Spin conditions in density-matrix bounds: H₂PC⁻ with C–P at 2 Å, (6e, 5o)

The model geometry is planar C2v, with these bond lengths in Å: C–P 1.63; each P–H 1.48. Angle: H1–P–H2 94°. From there C–P is set to 2 Å, the pieces moving rigidly. H is the Coulomb Hamiltonian of 6 electrons in the 5 natural orbitals of a CASSCF/cc-pVDZ solution, averaged equally over ³A₂ and ¹A₁, with 9 inner orbitals (5 a₁, 2 b₁, 2 b₂) kept full. This finite model is defined by its integrals in double precision, and its lower bounds say nothing about the continuum.

Orbitals (C2v labels; main atomic weights):
1 (a₁): σ(C–P); C 2s 42%, P 3p 33%
2 (a₁): σ*(C–P); C 2s 50%, C 2p 28%
3 (b₂): C 2p
4 (b₁): C 2pπ
5 (a₁): σ*(C–P); C 2p 61%, P 3s 17%

The determinant Φ with occupations |22110⟩ and unpaired spins up lies at −379.5630 hartree. E is H's lowest triplet eigenvalue, in millihartree (mEh) from there, and −E will be called the correlation energy. How much does each way of imposing the spin tighten the lower bound, and can the bounds order the triplet and the singlet of this H?

Energy bounds are rounded outwards (lower ones down, upper ones up). The gaps and percentages that follow come from the printed numbers, and are rounded up where marked ≤.

⟨H⟩ is linear in the one- and two-electron density matrices (the moments), so its minimum under conditions that every state obeys is a lower bound, here certified in interval arithmetic. The minimizing moments are called the optimum. With annihilators a, occupations n = a†a and their total N, ⟨B†B⟩ ≥ 0 for any linear combination B of monomials aa (D), a†a† (Q) or a†a (G). For aaa (T1) or a†aa (T2), the three-electron terms cancel in ⟨B†B + BB†⟩ ≥ 0. T2′ is ⟨B†B + CC†⟩ ≥ 0, where C is of type a†aa and B adds single annihilators to it.

Full CI (12 ³A₂ functions) gives a state Ψ with the leading weights |22110⟩ 0.977, |20112⟩ 0.014, |12111⟩ 0.0049, |02112⟩ 0.0028, |11112⟩ 0.00064, |21111⟩ 0.00025 and occupations 1.989, 1.970, 1.000, 1.000, 0.041. Ψ proves E ≤ −19.883 and is numerically exact, so a lower bound's gap to that is its own slack. The lowest singlet (¹A₁, led by |22200⟩ 0.954, |22020⟩ 0.013) is at most −1.025 and the lowest quintet (⁵A₂, led by |21111⟩ 0.9986, |12111⟩ 0.0014) is at most 187.7.

With only ⟨X(N − 6)⟩ = 0, for X = 1 or a†a, every spin is admitted. ⟨X(S_z − 1)⟩ = 0 admits every S ≥ 1. ⟨S²⟩ = 2 on spin-averaged moments admits mixtures, such as 2/3 singlet and 1/3 quintet (2/3×0 + 1/3×6 = 2). Those trial states give 2/3×(−1.025) + 1/3×187.7 ≈ 61.9, which is above E, so this mixture does no harm. One can also fix ⟨S²⟩ together with any S_z of the triplet. In the top component, S_z = 1, which is Ψ's and has 4 ↑ and 2 ↓ electrons, ⟨S₋S₊⟩ = 2 − 1×2 = 0, so ⟨XS₊⟩ = 0 as well.

Lower bounds on E, with gaps over the correlation energy:
imposed | moments | DQG | DQG+T1 | DQG+T1+T2′ | seconds | ⟨S²⟩ at DQG
no spin | 76 | −24.04 (21%) | −22.02 (11%) | −19.930 (0.24%) | 0.06/0.08/0.2 | 1.97
S², averaged | 76 | −24.01 (21%) | −21.489 (8.1%) | −19.929 (0.23%) | 0.06/0.08/0.2 | 2.00
S_z = 1 alone | 165 | −19.884 (≤ 0.0051%) | −19.884 (≤ 0.0051%) | −19.884 (≤ 0.0051%) | 0.1/0.2/0.5 | 2.00
S², S_z = 0 | 165 | −23.28 (17%) | −20.964 (5.4%) | −19.885 (≤ 0.011%) | 0.1/0.2/0.6 | 2.00
S², S_z = 1, S₊ | 165 | −19.884 (≤ 0.0051%) | −19.884 (≤ 0.0051%) | −19.884 (≤ 0.0051%) | 0.1/0.1/0.4 | 2.00

The top component closes 99.98% of the averaged DQG gap. In a true triplet, the projection theorem gives that component's n↑, n↓ = n/2 ± 1/2 ⟨s·S⟩ for an orbital with occupation n and spin s. At the DQG optima (uncertified):
orbital | n↑, n↓ in Ψ | top component | averaged n | averaged ⟨s·S⟩ | implied n↑, n↓
1 | 0.996, 0.993 | 0.996, 0.993 | 1.987 | −0.002 | 0.993, 0.995
2 | 0.985, 0.985 | 0.985, 0.985 | 1.959 | 0.016 | 0.988, 0.972
3 | 0.999, 0.001 | 0.999, 0.001 | 1.022 | 0.984 | 1.003, 0.019
4 | 0.999, 0.001 | 0.999, 0.001 | 0.983 | 0.993 | 0.988, −0.005
5 | 0.021, 0.019 | 0.021, 0.019 | 0.049 | 0.010 | 0.030, 0.020
No triplet has n₃↑ = 1.003 or n₄↓ = −0.005.

With averaged moments, the DQG optimum violates T1, for example on orbitals 2 [σ*(C–P)], 4 [C 2pπ] and 5 [σ*(C–P)]. For B = a₅↑a₄↓a₂↑ (braces are anticommutators), {B†, B} = n₂↑n₄↓n₅↑ + (1−n₂↑)(1−n₄↓)(1−n₅↑) = 1 − n₂↑ − n₄↓ − n₅↑ + n₂↑n₄↓ + n₂↑n₅↑ + n₄↓n₅↑ has the mean 0.003 in the averaged Ψ, but −0.002 in that optimum.

With averaged moments, the DQG optimum violates T2, for example on orbitals 2 [σ*(C–P)] and 4 [C 2pπ]. For B = a†₂↓a₄↓a₂↑, {B†, B} = n₂↑(1−n₂↓)n₄↓ + (1−n₂↑)n₂↓(1−n₄↓) = n₂↓ − n₂↑n₂↓ + n₂↑n₄↓ − n₂↓n₄↓ has the rounded mean 0.000 in the averaged Ψ, but −0.006 in that optimum.

The singlet is bounded with averaged moments and ⟨S²⟩ = 0. With the top component's bounds and the two trial energies, that encloses its height above the triplet.
conditions | singlet ≥ | at least | at most
DQG | −1.832 | −1.832 − (−19.883) = 18.051 | −1.025 − (−19.884) = 18.859
DQG+T1 | −1.429 | −1.429 − (−19.883) = 18.454 | −1.025 − (−19.884) = 18.859
DQG+T1+T2′ | −1.052 | −1.052 − (−19.883) = 18.831 | −1.025 − (−19.884) = 18.859
DQG proves that the triplet is the lower of the two in these orbitals, and the last rung pins the splitting to a width of 0.028, or 0.15% of the trial energies' difference.